Proving Temple's hypothesis for ¹A₁, ³A₁ and ³E in HeH₄⁴⁺ (centred tetrahedron, R = 1 bohr)

Two electrons move in the continuum around fixed nuclei: He, H(2), H(3) and H(4) form a regular tetrahedron, at a distance R from H(1) at its centre, where R = 1. In atomic units Ĥ = h₁ + h₂ + 1/r₁₂, with h = −∇²/2 − 1/r_H(1) − 2/r_He − 1/r_H(2) − 1/r_H(3) − 1/r_H(4). Energies omit the nuclear repulsion, 3·1/1 + 2/1 + 3·1/1.633 + 3·2/1.633 ≈ 10.511. The point group is C3v, with H(1) at (0, 0, 0.17), He at (0, 0, −0.83) and H(2) at (0.94, 0, 0.50) and the others placed by symmetry. In each of the sectors ¹A₁ (totally symmetric), ³A₁ and ³E (transforming like x), the levels are E₀ ≤ E₁ ≤ …, with each multiplet counted once. How much repulsion must a bound on E₁ keep for Temple's inequality to bound E₀?

Bounds are rounded outwards (lower ones and ρ down, upper ones up). Gaps and widths come from the printed numbers, and the gaps are rounded up.

For a normalized ψ of K symmetrized correlated Gaussians, λ = ⟨Ĥ⟩ is an upper bound and r = (Ĥ − λ)ψ is the residual. If λ < ρ ≤ E₁, then (Ĥ − E₀)(Ĥ − ρ) ≥ 0, which gives Temple's E₀ ≥ λ − ‖r‖²/(ρ − λ). Even with half its kinetic energy, h is certified to stay above −7.4. So with T the electrons' kinetic energy and any s > 0, Ĥ + c ≥ (T + s)/2 for c = 14.8 + s/2. Dividing the product by Ĥ + c discounts the residual's short wavelengths, and gives the weighted bound E₀ ≥ λ − μ(ρ + c)/(ρ − λ) for a certified μ ≥ 2⟨r|(T + s)⁻¹|r⟩. Both norms are rounded up far enough to cover the rounding of λ.

The states of h below −0.89 are counted by the eigenvalues above 1 of its Birman–Schwinger kernel. Expanding that in 1925 Sturmians, with a bound on the rest, shows that eigenvalue number 30 is at most 0.959, so there are only 29: 10×a₁ + 9×e + a₂. Gaussian orbitals |i⟩ approximate those, and 3×a₁ + 2×e more, marked °, allow for correlation. Bounds on their residuals prove h ≥ Σ eᵢ|i⟩⟨i| − 0.89(1 − P), where P projects on all 36. These are the main ones used below, with their radius about the centre of charge, their mean inverse distance from each kind of centre (which shows where they sit) and their e:

orbital | √⟨r²⟩ | ⟨1/r_H(1)⟩ | ⟨1/r_He⟩ | ⟨1/r_H(2)⟩ | e
1a₁ | 0.912 | 1.46 | 1.59 | 0.82 | −5.240
2a₁ | 1.19 | 1.11 | 1.40 | 0.83 | −3.822
1e | 1.39 | 0.90 | 0.70 | 0.87 | −3.144
3a₁ | 1.98 | 0.86 | 0.65 | 0.58 | −2.349
4a₁ | 2.0 | 0.64 | 0.69 | 0.60 | −2.019
2e | 1.9 | 0.61 | 0.66 | 0.60 | −1.978
3e | 2.1 | 0.57 | 0.51 | 0.55 | −1.809
5a₁ | 2.6 | 0.53 | 0.60 | 0.43 | −1.701
4e | 2.9 | 0.47 | 0.41 | 0.44 | −1.546
6a₁ | 3.5 | 0.49 | 0.39 | 0.39 | −1.306
7e | 3.7 | 0.34 | 0.35 | 0.34 | −1.088
10a₁ | 4.6 | 0.31 | 0.34 | 0.27 | −0.987
11a₁° | 2.4 | 1.35 | 0.77 | 0.76 | −0.674
13a₁° | 2.5 | 0.99 | 1.45 | 0.61 | −0.212

Without repulsion a configuration has its bare energy, the sum of its e. A state with an electron outside P is only known to lie above −5.240 − 0.89 = −6.130, a ceiling on every bound from these orbitals. Bazley's projection restores part of the repulsion: by Cauchy–Schwarz, 1/r₁₂ is at least the operator that is (Q r₁₂ Q)⁻¹ on a set Q of configurations and 0 elsewhere, so that replacement lowers every level. A bound is set either by an eigenvalue of the matrix inside Q or by something left outside. Q starts from the lowest two configurations. Each later step adds the lowest one outside if that holds the bound down, and otherwise the one that gains most at that step. The first few give a certificate: with their bare energies D on a diagonal and a rounded matrix M ≥ Q r₁₂ Q, completing squares in D + M⁻¹ − x leaves as many negative ones as there are eigenvalues below x. That is done with the exact M⁻¹ and shown rounded, without terms under 0.0005, and rounding M and x can leave it a little below the table's row for the same configurations. The conclusions use each table's last row, and not these short certificates. Each table also shows how far below λ the two bounds on E₀ fall with that ρ, rounded up.

¹A₁ has 13·14/2 (a₁⊗a₁) + 11·12/2 (e⊗e) + 1·2/2 (a₂⊗a₂) = 158 configurations. With K = 128 (45 s), λ = −9.409485, ‖r‖² = 0.154, s = 2, c = 15.8 and μ = 3.01×10⁻⁵.

added to Q | its bare energy | ρ set by | ρ | ρ − λ | Temple gap | weighted gap
nothing |  | 1a₁ 2a₁ | −9.062 | 0.347485 | 0.444 | 0.000584
(1a₁)² | −5.240 − 5.240 = −10.480 | 1a₁ 2a₁ | −9.062 | 0.347485 | 0.444 | 0.000584
1a₁ 2a₁ | −5.240 − 3.822 = −9.062 | Q's matrix | −8.153 | 1.256485 | 0.123 | 0.000184
1a₁ 5a₁ | −5.240 − 1.701 = −6.941 | Q's matrix | −8.135 | 1.274485 | 0.121 | 0.000182
1a₁ 13a₁° | −5.240 − 0.212 = −5.452 | Q's matrix | −8.123 | 1.286485 | 0.120 | 0.000180
1a₁ 10a₁ | −5.240 − 0.987 = −6.227 | Q's matrix | −8.112 | 1.297485 | 0.119 | 0.000179
2a₁ 4a₁ | −3.822 − 2.019 = −5.841 | Q's matrix | −8.100 | 1.309485 | 0.118 | 0.000177
all 158 |  | Q's matrix | −8.029 | 1.380485 | 0.112 | 0.000170

Dropping the repulsion already gives ρ > λ. For the first three, with x = −8.136:

rows of M | rows of M⁻¹, to four decimals | diagonal of D + M⁻¹ − x
1.124  −0.122  −0.052 | 0.9024  0.1049  0.0295 | −1.4416
−0.122  1.122  −0.259 | 0.1049  0.9252  0.0977 | −0.0008
−0.052  −0.259  2.508 | 0.0295  0.0977  0.4094 | 1.6044

The quadratic form is about 1.604(v₃ + 0.018v₁ + 0.061v₂)² − 1.442(v₁ − 0.072v₂)² + 0.0007v₂². Outside Q nothing is below (2a₁)² at −7.644, so E₁ ≥ −8.136, against the table's −8.135.

³A₁ has 13·12/2 (a₁⊗a₁) + 11·10/2 (e⊗e) = 133 configurations. With K = 128 (49 s), λ = −8.368454, ‖r‖² = 0.213, s = 2, c = 15.8 and μ = 3.48×10⁻⁵.

added to Q | its bare energy | ρ set by | ρ | ρ − λ | Temple gap | weighted gap
nothing |  | 1a₁ 3a₁ | −7.589 | 0.779454 | 0.274 | 0.000367
1a₁ 2a₁ | −5.240 − 3.822 = −9.062 | 1a₁ 3a₁ | −7.589 | 0.779454 | 0.274 | 0.000367
1a₁ 3a₁ | −5.240 − 2.349 = −7.589 | 1a₁ 4a₁ | −7.259 | 1.109454 | 0.192 | 0.000268
1a₁ 4a₁ | −5.240 − 2.019 = −7.259 | Q's matrix | −7.097 | 1.271454 | 0.168 | 0.000239
1a₁ 6a₁ | −5.240 − 1.306 = −6.546 | Q's matrix | −7.084 | 1.284454 | 0.166 | 0.000237
1a₁ 11a₁° | −5.240 − 0.674 = −5.914 | Q's matrix | −7.072 | 1.296454 | 0.165 | 0.000235
2a₁ 5a₁ | −3.822 − 1.701 = −5.523 | Q's matrix | −7.069 | 1.299454 | 0.164 | 0.000234
all 133 |  | Q's matrix | −7.056 | 1.312454 | 0.163 | 0.000232

Dropping the repulsion already gives ρ > λ. For the first three, with x = −7.098:

rows of M | rows of M⁻¹, to four decimals | diagonal of D + M⁻¹ − x
1.604  −0.109  −0.138 | 0.6293  0.0336  0.0417 | −1.3347
−0.109  2.042  0.002 | 0.0336  0.4915  0.0018 | 0.0005
−0.138  0.002  2.079 | 0.0417  0.0018  0.4838 | 0.3228

The quadratic form is about −1.335(v₁ − 0.025v₂ − 0.031v₃)² + 0.324(v₃ + 0.009v₂)² + 0.0013v₂². Outside Q nothing is below 1a₁ 5a₁ at −6.941, so E₁ ≥ −7.098, against the table's −7.097.

³E has 13·11 (a₁⊗e) + 11·10/2 (e⊗e) + 11·1 (e⊗a₂) = 209 configurations. With K = 128 (51 s), λ = −7.728885, ‖r‖² = 0.166, s = 5, c = 17.3 and μ = 6.56×10⁻⁵.

added to Q | its bare energy | ρ set by | ρ | ρ − λ | Temple gap | weighted gap
nothing |  | 1a₁ 2e | −7.218 | 0.510885 | 0.325 | 0.001295
1a₁ 1e | −5.240 − 3.144 = −8.384 | 1a₁ 2e | −7.218 | 0.510885 | 0.325 | 0.001295
1a₁ 2e | −5.240 − 1.978 = −7.218 | 1a₁ 3e | −7.049 | 0.679885 | 0.245 | 0.000990
1a₁ 3e | −5.240 − 1.809 = −7.049 | 2a₁ 1e | −6.966 | 0.762885 | 0.218 | 0.000889
2a₁ 1e | −3.822 − 3.144 = −6.966 | 1a₁ 4e | −6.786 | 0.942885 | 0.177 | 0.000732
1a₁ 4e | −5.240 − 1.546 = −6.786 | Q's matrix | −6.714 | 1.014885 | 0.164 | 0.000685
1a₁ 7e | −5.240 − 1.088 = −6.328 | Q's matrix | −6.707 | 1.021885 | 0.163 | 0.000681
all 209 |  | Q's matrix | −6.681 | 1.047885 | 0.159 | 0.000665

Dropping the repulsion already gives ρ > λ. For the first three, with x = −6.714:

rows of M | rows of M⁻¹, to four decimals | diagonal of D + M⁻¹ − x
1.698  −0.053  −0.044 | 0.5897  0.0158  0.0119 | −1.0803
−0.053  1.984  −0.013 | 0.0158  0.5045  0.0033 | 0.0005
−0.044  −0.013  2.206 | 0.0119  0.0033  0.4536 | 0.1186

The quadratic form is about −1.080(v₁ − 0.015v₂ − 0.011v₃)² + 0.119(v₃ + 0.029v₂)² + 0.0006v₂². Outside Q nothing is below 2a₁ 1e at −6.966, so E₁ ≥ −6.966.

Below, E₀ is enclosed by λ and the smallest gap. Separate Ritz calculations bound E₁ from above. The width of E₀'s enclosure is given relative to the ionization energy (the ion's ground energy, from a separate trial function, less this level's upper bound: −5.239 + 9.409 = 4.170 for ¹A₁, −5.239 + 8.368 = 3.129 for ³A₁, −5.239 + 7.728 = 2.489 for ³E).

sector | leading configurations of E₀ → E₁ (uncertified) | E₀ | width | E₁ | E₁ − E₀
¹A₁ | (1a₁)² (97%) → 1a₁ 2a₁ (94%) | [−9.409655, −9.409485] | 0.0041% | [−8.029, −7.945] | [1.380, 1.465]
³A₁ | 1a₁ 2a₁ (99%) → 1a₁ 3a₁ (97%) | [−8.368686, −8.368454] | 0.0074% | [−7.056, −7.040] | [1.312, 1.329]
³E | 1a₁ 1e (99%) → 1a₁ 2e (95%) | [−7.729550, −7.728885] | 0.027% | [−6.681, −6.657] | [1.047, 1.073]

The second Ritz value of ψ's Gaussians, −7.942 in ¹A₁, −7.027 in ³A₁ and −6.541 in ³E, is above E₁ and would be a false ρ. The lowest triplet is ³A₁, as the same methods give ³E ≥ −7.729550 and at least −6.130 in every other sector.